Order of two Bloch levels at Γ in a tetragonal lattice with space group P4₂/nnm

A particle in the infinite continuum has H = −∇² + V, with

V = 4 C₁ − 2.5 C₂
C₁ = cos x cos y cos z
C₂ = cos 2x sin y sin z − sin x cos 2y sin z

The coordinates are the phases bᵢ·r of the cell's reciprocal basis, so ∇² = ∂x² + ∂y² + 0.75∂z², with energies in units of ħ²b₁²/2m. Reciprocal vectors G = (h, j, l) have integer entries, and |G|² = h² + j² + 0.75l².

At Bloch vector k = (0, 0, 0), sector A is even under (x, y, z) → (−y, −x, z), and odd under (−x, y + π, z + π) and (x + π, y + π, −z). Sector B is even under (−y, −x, z) and (y, x, −z), and odd under (−x, y + π, z + π). Bound their lowest levels, E_A and E_B, and Δ = E_B − E_A.

Bounds are rounded outwards (lower ones down, upper ones up), and each term in a sum's upper bound is rounded up. Percentages, and bounds on Δ for this V, come from the printed numbers.

Term by term V ≥ −(4×1 + 2.5×2) = −9, and subdividing the cell proves V ≥ v = −5.01.

Sector A has symmetrized waves of kinetic energy 0.75, 1, 2.75, …, of which four are needed.

function | kinetic energy t | mean square
f₁ = sin z | 0.75 | 1/2
f₂ = cos 2x sin y − sin x cos 2y | 5 | 1/2
f₃ = cos x cos y sin 2z | 5 | 1/8
f₄ = cos 2x sin y cos 2z − sin x cos 2y cos 2z | 8 | 1/4

C₁f₁ = (1/2) f₃
C₂f₁ = (1/2) f₂ − (1/2) f₄
Vf₁ = −1.25 f₂ + 2 f₃ + 1.25 f₄

So f₁ has energy θ = 0.75, and squared couplings (after normalization) w₂ = 1.25² = 1.5625, w₃ = 2²/4 = 1 and w₄ = 1.25²/2 = 0.78125. W = V − v is nonnegative with mean 5.01 in f₁, so Cauchy–Schwarz gives W ≥ |Wf₁⟩⟨Wf₁|/⟨f₁, Wf₁⟩ (Aronszajn). This rank-one term lifts the lowest level of −∇² + v from −4.26 to at least E, for any E between that and the next level, −4.01, at which Σ w/(t + v − E) ≤ 5.01²/(E + 4.26) − 5.01. At E = −4.02 the left side is 2.5625/4.01 + 0.78125/7.01 ≤ 0.640 + 0.112 = 0.752 and the right is at least 99.573, so E_A ≥ −4.02. V averages 0 in f₂, so f₁ + u f₂ has energy (0.75 − 2.5 u + 5 u²)/(1 + u²), and u = 0.27 gives E_A ≤ 0.41.

Sector B starts at t = 0.75, 2, 2.75, …, of which four are needed.

function | t | mean square
g₁ = cos z | 0.75 | 1/2
g₂ = cos x cos y | 2 | 1/4
g₃ = cos x cos y cos 2z | 5 | 1/8
g₄ = cos 2x sin y sin 2z − sin x cos 2y sin 2z | 8 | 1/4

C₁g₁ = (1/2) g₂ + (1/2) g₃
C₂g₁ = (1/2) g₄
Vg₁ = 2 g₂ + 2 g₃ − 1.25 g₄

Here θ = 0.75, and w₂ = 2²/2 = 2, w₃ = 2²/4 = 1 and w₄ = 1.25²/2 = 0.78125. Now W has mean 5.01, and E = −3.13 lies between −4.26 and −3.01. The sum is 2/0.12 + 1/3.12 + 0.78125/6.12 ≤ 16.667 + 0.321 + 0.128 = 17.116, against 5.01²/1.13 − 5.01 ≥ 17.202, so E_B ≥ −3.13. V averages 0 in g₂, so g₁ + u g₂ has energy (0.75 + 2 u + u²)/(1 + 0.5 u²), and u = −0.92 gives E_B ≤ −0.17.

So far −3.54 ≤ Δ ≤ 3.85, which leaves the order open. Now let P project on a sector's n functions of least kinetic energy, listed above or not. Ritz's upper bound ignores the rest. Schur's lower bound keeps the couplings to them, but lowers V to −5.01 among them. Aronszajn's lowers W = V + 5.01 ≥ 0 to WP(PWP)⁻¹PW, and also bounds the second level, which Temple's inequality needs.

sector | n | Ritz (upper) | Schur | Aronszajn | Temple | (upper − best lower)/splitting | time
A | 1 | 0.75 | −4.02 | −4.02 | no bound | 802% | 4 ms
A | 3 | 0.64 | −1.44 | −1.08 | no bound | 289% | 4 ms
A | 7 | 0.20 | −0.54 | −0.36 | no bound | 94% | 5 ms
A | 16 | 0.038 | −0.007 | −0.003 | −3.657 | 6.9% | 5 ms
A | 37 | 0.0104 | 0.0086 | 0.0087 | −0.2297 | 0.29% | 9 ms
A | 85 | 0.008975 | 0.008954 | 0.008954 | 0.003955 | 0.0035% | 20 ms
A | 188 | 0.00895648 | 0.00895645 | 0.00895645 | 0.00894979 | 5.0×10⁻⁶% | 85 ms
B | 1 | 0.75 | −3.53 | −3.13 | no bound | 653% | 4 ms
B | 3 | −0.17 | −1.47 | −1.21 | no bound | 175% | 5 ms
B | 7 | −0.49 | −0.70 | −0.68 | −0.89 | 32% | 4 ms
B | 16 | −0.571 | −0.593 | −0.592 | −0.648 | 3.5% | 4 ms
B | 37 | −0.58513 | −0.58555 | −0.58554 | −0.58832 | 0.069% | 8 ms
B | 84 | −0.5854725 | −0.5854743 | −0.5854742 | −0.5854973 | 0.00029% | 16 ms

Hence −0.59443068 ≤ Δ ≤ −0.59442895, and B is lower. Among all the levels at this k (uncertified), E_A is band 5 and E_B is band 2.

First-order perturbation theory gives Δ = 0, missing the splitting. Second order gives 0.75 − 2.5625/4.25 − 0.78125/7.25 ≈ 0.039 for A, which is provably too high, by about 5.1% of |Δ|. For B it gives 0.75 − 2/1.25 − 1/4.25 − 0.78125/7.25 ≈ −1.193, which is provably too low, by about 102% of |Δ|.

With λV in place of V, the two unrounded second-order sums predict Δ ≈ −1.232 λ².

λ | predicted | certified Δ
−1 | −1.23 | [−0.595, −0.594]
0.25 | −0.0770 | [−0.0717, −0.0716]
0.5 | −0.308 | [−0.242, −0.241]
1 | −1.23 | [−0.595, −0.594]
2 | −4.93 | [−0.781, −0.780]
4 | −19.7 | [−0.361, −0.360]